Grand potential of free fermions on the pyrochlore lattice at T = 1/4

The infinite pyrochlore lattice has sites A, B, C and D in each cell (r₁,r₂,r₃). The bonds are A–B, A–B(−1,0,0), A–C, A–C(0,−1,0), A–D, A–D(0,0,−1), B–C, B–C(1,−1,0), B–D, B–D(1,0,−1), C–D, C–D(0,1,−1) and their translates, where a bare letter means cell 0. Spinless fermions hop with the one-particle matrix h, whose elements are −1 on every bond, at zero chemical potential. With Boltzmann's constant 1, bound W = −T ln 2 − Ω, where Ω is the grand potential per site.

Bounds are rounded outwards (lower ones down, upper ones up), and the gaps between them come from the printed numbers.

Over h's eigenvalues ε, Ω = ⟨ε⟩/2 − T⟨ln 2cosh(ε/2T)⟩. So W is the mean of g(x) = (1/4) ln cosh(2√x) over the spectrum of x = h². As a sum of T ln(1 + x/ν²) over Matsubara frequencies ν, g has derivatives of alternating sign. The largest absolute row sum of h is 6, so x ≤ 36.

Summing the squares in a row of hᵏ gives the diagonal of h²ᵏ.
h²: 6×1² = 6; h⁴: 6² + 6×2² + 18×1² = 78; h⁶: 6×13² + 12² + 18×4² + 6×2² + 42×1² = 1512; h⁸: 78² + 6×50² + 12×25² + 6×24² + 6×12² + 12×8² + 24×7² + 6×6² + 24×2² + 54×1² = 35214.

For k = 0, 1, …, the moments mₖ = ⟨xᵏ⟩ begin 1, 6, 78, 1512, 35214, 902496, 24590208, 699729792. The means of (36 − x)xᵏ begin 30, 138, 1296, 19218, 365208, 7899648.

A Gauss, Radau or Lobatto rule replaces the spectrum by a few weighted nodes with the same moments up to order K, fixing none, one or both ends of x's range as nodes. The others are the roots of a polynomial that is orthogonal under the weight which vanishes at those ends. The rule integrates a Hermite interpolant of g, whose remainder has one sign, so rules with a node at 0 give lower bounds and the others upper bounds.
K = 1: Lobatto gives (5/6) g(0) + (1/6) g(36), so W ≥ 0.471.
   Gauss gives g(6), so W ≤ 1.052.
K = 2: Radau gives (7/13) g(0) + (6/13) g(13), so W ≥ 0.752.
   Radau gives (150/157) g(23/5) + (7/157) g(36) ≈ 0.8591 + 0.1260, so W ≤ 0.986.
K = 3: Lobatto gives (551/1296) g(0) + 0.5522 g(216/23) + (83/3672) g(36) ≈ 0 + 0.750 + 0.064, so W ≥ 0.814.
   Gauss, from the roots of 7x² − 174x + 498, gives 0.8521 g((87 − √4083)/7) + 0.1479 g((87 + √4083)/7) ≈ 0.6265 + 0.3177, so W ≤ 0.945.
K = 4: Radau, from the roots of 83x² − 2593x + 12793, gives 0.2899 g(0) + 0.6236 g(6.141) + 0.086482 g(25.100) ≈ 0 + 0.6646 + 0.2017, so W ≥ 0.866.
   Radau, from the roots of 551x² − 11047x + 27013, gives 0.7946 g(2.851) + 0.1946 g(17.20) + 0.01080 g(36) ≈ 0.533 + 0.370 + 0.031, so W ≤ 0.934.
K = 5: Lobatto, from the roots of 27013x² − 708116x + 2888279, gives 0.2302 g(0) + 0.6448 g(5.053) + 0.11837 g(21.161) + 0.006584 g(36) ≈ 0 + 0.6130 + 0.2517 + 0.0186, so W ≥ 0.883.
   Gauss, from the roots of 3709x³ − 157202x² + 1599005x − 2940282, gives 0.7038 g(2.353) + 0.24734 g(12.035) + 0.048839 g(27.996) ≈ 0.4182 + 0.3862 + 0.1207, so W ≤ 0.926.
K = 6: Radau, from the roots of 163349x³ − 8405991x² + 116740604x − 358013401, gives 0.18506 g(0) + 0.64593 g(4.271) + 0.14106 g(16.99) + 0.027950 g(30.20) ≈ 0 + 0.5556 + 0.2663 + 0.0720, so W ≥ 0.893.
   Radau, from the roots of 1329845x³ − 46521617x² + 375984804x − 571694951, gives 0.6147 g(1.977) + 0.3026 g(9.096) + 0.07824 g(23.91) + 0.004502 g(36) ≈ 0.326 + 0.404 + 0.178 + 0.013, so W ≤ 0.921.

Gaps are relative to the last row's midpoint, W ≈ 0.904, and some odd K are skipped.
K | W ≥ | W ≤ | gap/W
6 | 0.893 | 0.921 | 3.1%
7 | 0.897 | 0.915 | 2.0%
8 | 0.899 | 0.912 | 1.4%
10 | 0.9009 | 0.9065 | 0.62%
12 | 0.9023 | 0.9052 | 0.32%
14 | 0.9033 | 0.9047 | 0.15%
These rules and 14 exact moments took 0.5 s. The high-temperature series begins 3 − 26 + 2688/5 − 1596368/105 ≈ −14689, with growing terms. Over a range of T, K = 8 gives:
T | W ≥ | W ≤
1 | 0.549624 | 0.549656
1/2 | 0.7594 | 0.7614
1/4 | 0.899 | 0.912
1/8 | 0.972 | 0.997
1/16 | 1.008 | 1.040

Now reverse the hopping's sign on the bond C–D and its translates.
At A and B, h²: 6×1² = 6; h⁴: 6² + 4×2² + 18×1² = 70; h⁶: 3×13² + 2×11² + 9² + 8² + 4×4² + 16×2² + 42×1² = 1064.
At C and D, h²: 6×1² = 6; h⁴: 6² + 4×2² + 18×1² = 70; h⁶: 3×13² + 2×11² + 9² + 3×4² + 14×2² + 42×1² = 976.
The moments become 1, 6, 70, 1020, 17102, 316116, …, first differing at m₂. With the same K for both models, it takes K = 6 to prove that this raises Ω, by W ≤ 0.8928 against the old bound to more digits, W ≥ 0.8938.